Weighted cluster bounds for the t–J–V model on the simple cubic lattice at n = 7/8

Spin-½ electrons move on an infinite three-dimensional lattice, and the operators c are projected so that no site is doubly occupied. The bond vectors, in the lattice basis, are (1,0,0), (0,1,0), (0,0,1). Each site has six bonds.

  H = Σ_bonds [−t T_ij + V n_i n_j + J(S_i·S_j − (1/4) n_i n_j)],

with T_ij = Σ_σ (c†_iσ c_jσ + h.c.), n_i = n_i↑ + n_i↓ and S_i the spin at i. Here t = 1, V = 2 and J = 2. There are n = 7/8 electrons per site, and e is the ground-state energy per site. How well do clusters of 2 to 10 sites bound e from below?

Bounds are rounded outwards (lower ones down, upper ones up), and a tiny safety margin can shift even round values. Unless stated otherwise, gaps and percentages come from the printed numbers.

Single bonds. First write H as a sum of two-site operators h.
  3 per cell: h = −T_12 + 2 S_1·S_2 + 1.5 n_1 n_2. With N = 0 to 2 electrons the lowest levels are 0, −1 and 0.
A bond holds N = 7/4 on average, and the cheapest mixture has N = 1 and 2, with weights 1/4 and 3/4, so e ≥ 3 × [1/4 × (−1) + 3/4 × (0)] = −0.7500.

Upper bounds come from trial states. Uncorrelated sites, filled at random, have energy 441/128. A Fermi sea with one fixed spin direction on each site (a net spin of 0.05 per site) gives e ≤ 2.2483. Separate rods holding 2/3 of the bonds, in matrix-product states of bond dimension 120, give e ≤ 2.1443. A gap is the distance from a lower bound to 2.1443, relative to the energy 441/128 − 2.1443 ≈ 1.3010 gained over the uncorrelated sites.

Anderson's clusters. Averaging a ground state over the lattice's symmetries keeps its energy and gives equivalent terms equal means. So if a cluster operator h has the same total coefficient, for each type of term, as one cell of H − μ Σ n_i, then e − 0.875μ = ⟨h⟩, which is at least the lowest level λ of h over all sectors of particle number and Sᶻ. Each bound has its own best μ, and a cluster's means refer to a mixture of the lowest states of h with the right density. The table gives the lower bound on e when each total is shared equally, and when the shares are optimized. Sites are named by position, so 100 is the site at (1,0,0).
row | sites | shape | bonds | largest sector | equal weights | optimized | gap | seconds
(a) | 000 001 010 | path | 2 | 6 | 0.1420 | 0.1874 | 150% | <0.1
(b) | 000 001 010 011 | 4-ring | 4 | 12 | 0.5946 | 0.5946 | 119% | <0.1
(c) | 000 001 010 100 | star | 3 | 12 | 0.4569 | 0.7757 | 105% | <0.1
(d) | 000 001 010 011 100 | 4-ring, one dangling site | 5 | 30 | 0.5907 | 0.8883 | 97% | 0.1
(e) | 001 010 011 012 021 | star | 4 | 30 | 0.3749 | 1.0910 | 81% | <0.1
(f) | 000 001 010 011 100 101 | two 4-rings | 7 | 90 | 0.7616 | 0.9716 | 90% | 0.1
(g) | 001 010 011 012 021 111 | star | 5 | 90 | 0.1941 | 1.2875 | 66% | 0.1
(h) | 000 001 010 011 100 101 110 | three 4-rings | 9 | 210 | 0.9746 | 1.1017 | 80% | 0.2
(i) | 011 101 110 111 112 121 211 | star | 6 | 210 | −0.0695 | 1.4220 | 56% | 0.3
(j) | 000 001 010 011 100 101 110 111 | six 4-rings | 12 | 560 | 1.1700 | 1.1700 | 75% | 0.3
(k) | 011 012 101 110 111 112 121 211 | 4-ring, four dangling sites | 8 | 560 | 0.0453 | 1.4247 | 55% | 0.7
(l) | 000 001 002 010 011 100 101 110 111 | six 4-rings, one dangling site | 13 | 1680 | 1.0460 | 1.2629 | 68% | 1
(m) | 010 011 012 101 110 111 112 121 211 | two 4-rings, three dangling sites | 10 | 1680 | 0.2545 | 1.4322 | 55% | 2
(n) | 000 001 002 010 011 012 100 101 110 111 | seven 4-rings | 15 | 4200 | 1.0389 | 1.2893 | 66% | 4
(o) | 010 011 012 021 101 110 111 112 121 211 | three 4-rings, two dangling sites | 12 | 4200 | 0.3399 | 1.4408 | 54% | 6
With equal weights (d), (e), (g), (i), (k), (l), (m), (n) and (o) each lose to some smaller cluster. Optimized, (g) with 6 sites beats every equal-weight row. At equal size, optimized (c) beats (b), (e) beats (d), (g) beats (f), (i) beats (h), (k) beats (j), (m) beats (l) and (o) beats (n) despite having fewer bonds.

Number the sites as listed, from 1. Row (a) has bonds 12 13. Its optimized weights, at μ = 10.5, round to
  h = −3(T_12 + T_13)/2 + 6(S_1·S_2 + S_1·S_3)/2 + 4.5(n_1 n_2 + n_1 n_3)/2 − 4.5 n_1 − 6(n_2 + n_3)/2.
With 0, 1, 2, … electrons the lowest levels are about 0.00, −6.00, −9.000, −9.000. The proved minimum gives e ≥ −9.0001 + 10.5 × 0.875 = 0.1874.

Row (e) has bonds 13 23 34 35. Its optimized weights, at μ = 9.27, round to
  h = −3(T_13 + T_23 + T_34 + T_35)/4 + 6(S_1·S_3 + S_2·S_3 + S_3·S_4 + S_3·S_5)/4 + 4.5(n_1 n_3 + n_2 n_3 + n_3 n_4 + n_3 n_5)/4 − 4.78(n_1 + n_2 + n_4 + n_5)/4 − 4.49 n_3.
The levels are about 0.00, −5.07, −6.51, −6.77, −7.020, −7.020. The proved minimum gives e ≥ −7.0204 + 9.27 × 0.875 ≥ 1.0908. A separate certificate, not shown, has less rounded coefficients, and its own minimum over all particle numbers gives 1.0910.

Row (g) has bonds 13 23 34 35 36. Its optimized weights, at μ = 8.9, round to
  h = −3(T_13 + T_23 + T_34 + T_35 + T_36)/5 + 6(S_1·S_3 + S_2·S_3 + S_3·S_4 + S_3·S_5 + S_3·S_6)/5 + 4.5(n_1 n_3 + n_2 n_3 + n_3 n_4 + n_3 n_5 + n_3 n_6)/5 − 4.53(n_1 + n_2 + n_4 + n_5 + n_6)/5 − 4.37 n_3.
The levels are about 0.00, −4.83, −5.97, −6.14, −6.33, −6.500, −6.500. The proved minimum gives e ≥ −6.5001 + 8.9 × 0.875 = 1.2874. A separate certificate with less rounded coefficients gives 1.2875.

Row (m) has bonds 12 15 23 26 37 46 56 67 68 69. In its certificate, at μ = 8.18, h is the sum over rows of the coefficient times the average of the operators.
operators | equal share | mean at equal shares (uncertified) | optimized coefficient, rounded
T_ij, total −3:
  T_12, T_23 | 1/5 | 0.08 | −0.1
  T_15, T_37 | 1/5 | 0.02 | −0.1
  T_26 | 1/10 | 0.28 | −0.51
  T_46, T_68, T_69 | 3/10 | 0.27 | −1.33
  T_56, T_67 | 1/5 | 0.24 | −0.96
S_i·S_j, total 6:
  S_1·S_2, S_2·S_3 | 1/5 | −0.33 | 0.13
  S_1·S_5, S_3·S_7 | 1/5 | −0.58 | 0.11
  S_2·S_6 | 1/10 | −0.01 | 1.01
  S_4·S_6, S_6·S_8, S_6·S_9 | 3/10 | −0.02 | 2.81
  S_5·S_6, S_6·S_7 | 1/5 | −0.01 | 1.94
n_i n_j, total 4.5:
  n_1 n_2, n_2 n_3 | 1/5 | 0.88 | 0.43
  n_1 n_5, n_3 n_7 | 1/5 | 0.96 | 0.13
  n_2 n_6 | 1/10 | 0.09 | 1
  n_4 n_6, n_6 n_8, n_6 n_9 | 3/10 | 0.10 | 1.6
  n_5 n_6, n_6 n_7 | 1/5 | 0.11 | 1.34
n_i, total −8.18:
  n_1, n_3 | 2/9 | 0.98 | −0.53
  n_2 | 1/9 | 0.91 | −1.35
  n_4, n_8, n_9 | 1/3 | 0.98 | −1.4
  n_5, n_7 | 2/9 | 0.98 | −1.32
  n_6 | 1/9 | 0.12 | −3.58
The levels are about 0.00, −3.99, −5.10, −5.38, −5.54, −5.65, −5.709, −5.728, −5.729, −5.685. The proved minimum gives e ≥ −5.7290 + 8.18 × 0.875 = 1.4285. A separate certificate with less rounded coefficients gives 1.4322. Equal weights let ⟨n_1 n_5⟩ exceed ⟨n_2 n_6⟩ by 0.87, and the optimum brings both to about 0.75.

Reweighting (m) gains 1.1777, or 62% of its gap at equal weights. By the unrounded bounds of separate runs, reweighting only n_i gives 78% of that gain, only S_i·S_j gives 66%, only n_i n_j gives 62% and only T_ij gives 17%. Reweighting all but n_i gives 84%, all but S_i·S_j gives 82%, all but n_i n_j gives over 99% and all but T_ij gives 93%.

The gap 0.7121 of (m) splits among the terms of H by the difference of their uncertified means:
term | coefficient per site | mean in the bound | in the best trial state | part of the gap
T_ij | −3 | 0.14546 | 0.09514 | 0.151
S_i·S_j | 6 | −0.25148 | −0.16771 | 0.503
n_i n_j | 4.5 | 0.75057 | 0.76355 | 0.058

Result: 1.4408 ≤ e ≤ 2.1443, a gap of 54%. The lower bound comes from row (o), by a separate certificate that is not shown. The best mean-field energy found, 2.2483, is too high by 0.1040 to 0.8075.